Stability against breakup of charges (+1, +3, −1, −1, −2) of masses (5, 2, 1, 1, 1) in a plane

Five point charges move in a continuous plane, with H = Σ pᵢ²/2mᵢ + Σᵢ<ⱼ qᵢqⱼ/rᵢⱼ and ħ = 1. Particles 1 to 5 have charges +1, +3, −1, −1, −2 and masses 5, 2, 1, 1, 1. E is the bottom of the spectrum, at zero total momentum, with identical particles symmetric in space. Labels such as 13 name groups of particles. Is there a bound state, and by how much?

All bounds are rounded outwards (lower ones down, upper ones up), with T and the required −V rounded up. Percentages come from the printed numbers and, except the first trial function's, are rounded down.

By the HVZ theorem the continuum starts at the lowest breakup into two fragments. A trial energy proves binding only against lower bounds on those. A fragment with no attraction counts as 0, and a pair with attraction −g/r and ν = 1/mᵢ + 1/mⱼ has −2g²/ν. Triples are bounded below by a verified local energy (Barta) or by their pairs, and quadruples by a splitting into triples. Upper bounds come from Gaussians or from their own breakups. Rounded outwards:
13, 14: g = 1, ν = 1.2, energy [−1.667, −1.666]
15: g = 2, ν = 1.2, energy [−6.667, −6.666]
23, 24: g = 3, ν = 1.5, energy −12
25: g = 6, ν = 1.5, energy −48
123, 124: [−12.022, −12.000], not shown to be below its pair 23
125: [−48.095, −48.000], not shown to be below its pair 25
134: [−1.870, −1.857], at least 11% below its pair 13
135, 145: [−6.679, −6.666], not shown to be below its pair 15
234: [−19.884, −19.822], at least 65% below its pair 23
235, 245: [−50.427, −50.205], at least 4.5% below its pair 25
1234: [−19.954, −19.822]
1235, 1245: [−51.635, −50.415]
1345: [−6.680, −6.666]
2345: [−51.438, −50.552]

The breakups, up to symmetry, are:
fragments | their charges | energy
235 + 14 | 0, 0 | [−52.094, −51.871]
2345 + 1 | −1, +1 | [−51.438, −50.552]
1235 + 4 | +1, −1 | [−51.635, −50.415]
134 + 25 | −1, +1 | [−49.870, −49.857]
125 + 34 | +2, −2 | [−48.095, −48.000]
234 + 15 | +1, −1 | [−26.551, −26.488]
1234 + 5 | +2, −2 | [−19.954, −19.822]
135 + 24 | −2, +2 | [−18.679, −18.666]
123 + 45 | +3, −3 | [−12.022, −12.000]
1345 + 2 | −3, +3 | [−6.680, −6.666]
345 + 12 | −4, +4 | 0
The lowest is 235 + 14.

A first trial function is exp(−Σ aᵢⱼrᵢⱼ²), with a₁₃ = a₁₄ = 0.52, a₁₅ = 0.12, a₂₃ = a₂₄ = 0.31, a₂₅ = 25 and the rest zero. Its kinetic energy is Σaν ≈ (2 × 0.52 × 1.2 + 0.12 × 1.2 + 2 × 0.31 × 1.5 + 25 × 1.5) ≈ 39.8. Each ⟨1/r⟩ is √(2π/Ω), where Ω is the pair's resistance in a network of conductances aᵢⱼ: Ω₁₂ = 1.969, Ω₁₃ = Ω₁₄ = 1.479, Ω₁₅ = 1.990, Ω₂₃ = Ω₂₄ = 1.978, Ω₂₅ = 0.03985, Ω₃₄ = 2.410, Ω₃₅ = Ω₄₅ = 2.006. The potential energy is 3 × 1.786 − 2 × 2.061 − 2 × 1.777 − 6 × 1.782 − 6 × 12.56 + 1.615 + 4 × 1.770 ≈ −79.7. The total, about −39.9, is 23% short of −52.094.

Sums of such Gaussians, symmetrized and with every aᵢⱼ locally optimized as a random search adds terms, under a growing cap on their widths, give in ball arithmetic the upper bounds U. Margins are relative, and rounded down.
Gaussians | U | margin below −52.094 | below −51.871 (no proof) | seconds
1 | −40.2 | −22.9% | −22.6% | 0.04
4 | −50.5 | −3.06% | −2.65% | 0.1
12 | −51.9 | −0.373% | 0.0559% | 0.4
35 | −52.577 | 0.927% | 1.36% | 1.7
100 | −52.706 | 1.17% | 1.60% | 6.0
300 | −52.731 | 1.22% | 1.65% | 34

U first passes −52.094 with 35 Gaussians. The system is bound, by at least 0.637. A separate splitting of H into triples gives E ≥ −56.91, so the binding energy is at most 5.04.

In the last trial state (⟨1/r⟩ is rounded so as to raise the energy, and ⟨r⟩ is uncertified):
pairs | qᵢqⱼ | ⟨1/r⟩ | ⟨r⟩ | ⟨r⟩ of the pair alone
12 | +3 | 2.2421 | 0.658 | –
13, 14 | −1 | 3.0396 | 0.627 | 0.600
15 | −2 | 2.4730 | 0.660 | 0.300
23, 24 | −3 | 3.7302 | 0.586 | 0.250
25 | −6 | 15.557 | 0.130 | 0.125
34 | +1 | 2.0136 | 0.810 | –
35, 45 | +2 | 3.1376 | 0.601 | –
Its potential energy is thus V ≤ −105.45, and its kinetic energy is found to be T ≤ 2.3672/m₁ + 33.338/m₂ + 2.4694/m₃ + 2.4694/m₄ + 30.651/m₅. For other masses the same state, best dilated, gives E ≤ −V²/(4T). That proves binding if it's below each breakup whose fragments don't have opposite charges, since a 1/r tail binds any that do. For a fragment of three or more, lighter particles keep the lower bound, and ones f times as heavy at worst multiply it by f. For example:
change | T | E ≤ | those breakups ≥ | verdict
m₂ × 0.97 | 53.248 | −52.20 | −52.10 (13 + 245) | bound
m₂ × 1.03 | 52.247 | −53.20 | −53.61 (13 + 245) | undecided
m₃ × 0.97 | 52.809 | −52.64 | −52.10 (14 + 235) | bound
m₃ × 1.03 | 52.661 | −52.78 | −53.61 (14 + 235) | undecided
m₅ × 0.97 | 53.681 | −51.78 | −52.10 (13 + 245) | undecided
m₅ × 1.03 | 51.840 | −53.62 | −53.61 (13 + 245) | bound
m₃ and m₄ × 0.97 | 52.885 | −52.56 | −52.06 (13 + 245) | bound
m₃ and m₄ × 1.03 | 52.589 | −52.86 | −53.65 (13 + 245) | undecided
At the original masses it's enough that −V ≥ 104.83 > √(4 × 52.733 × 52.094). The repulsions add up to at most 21.30 and can only raise thresholds, so they could all be 2.9% stronger.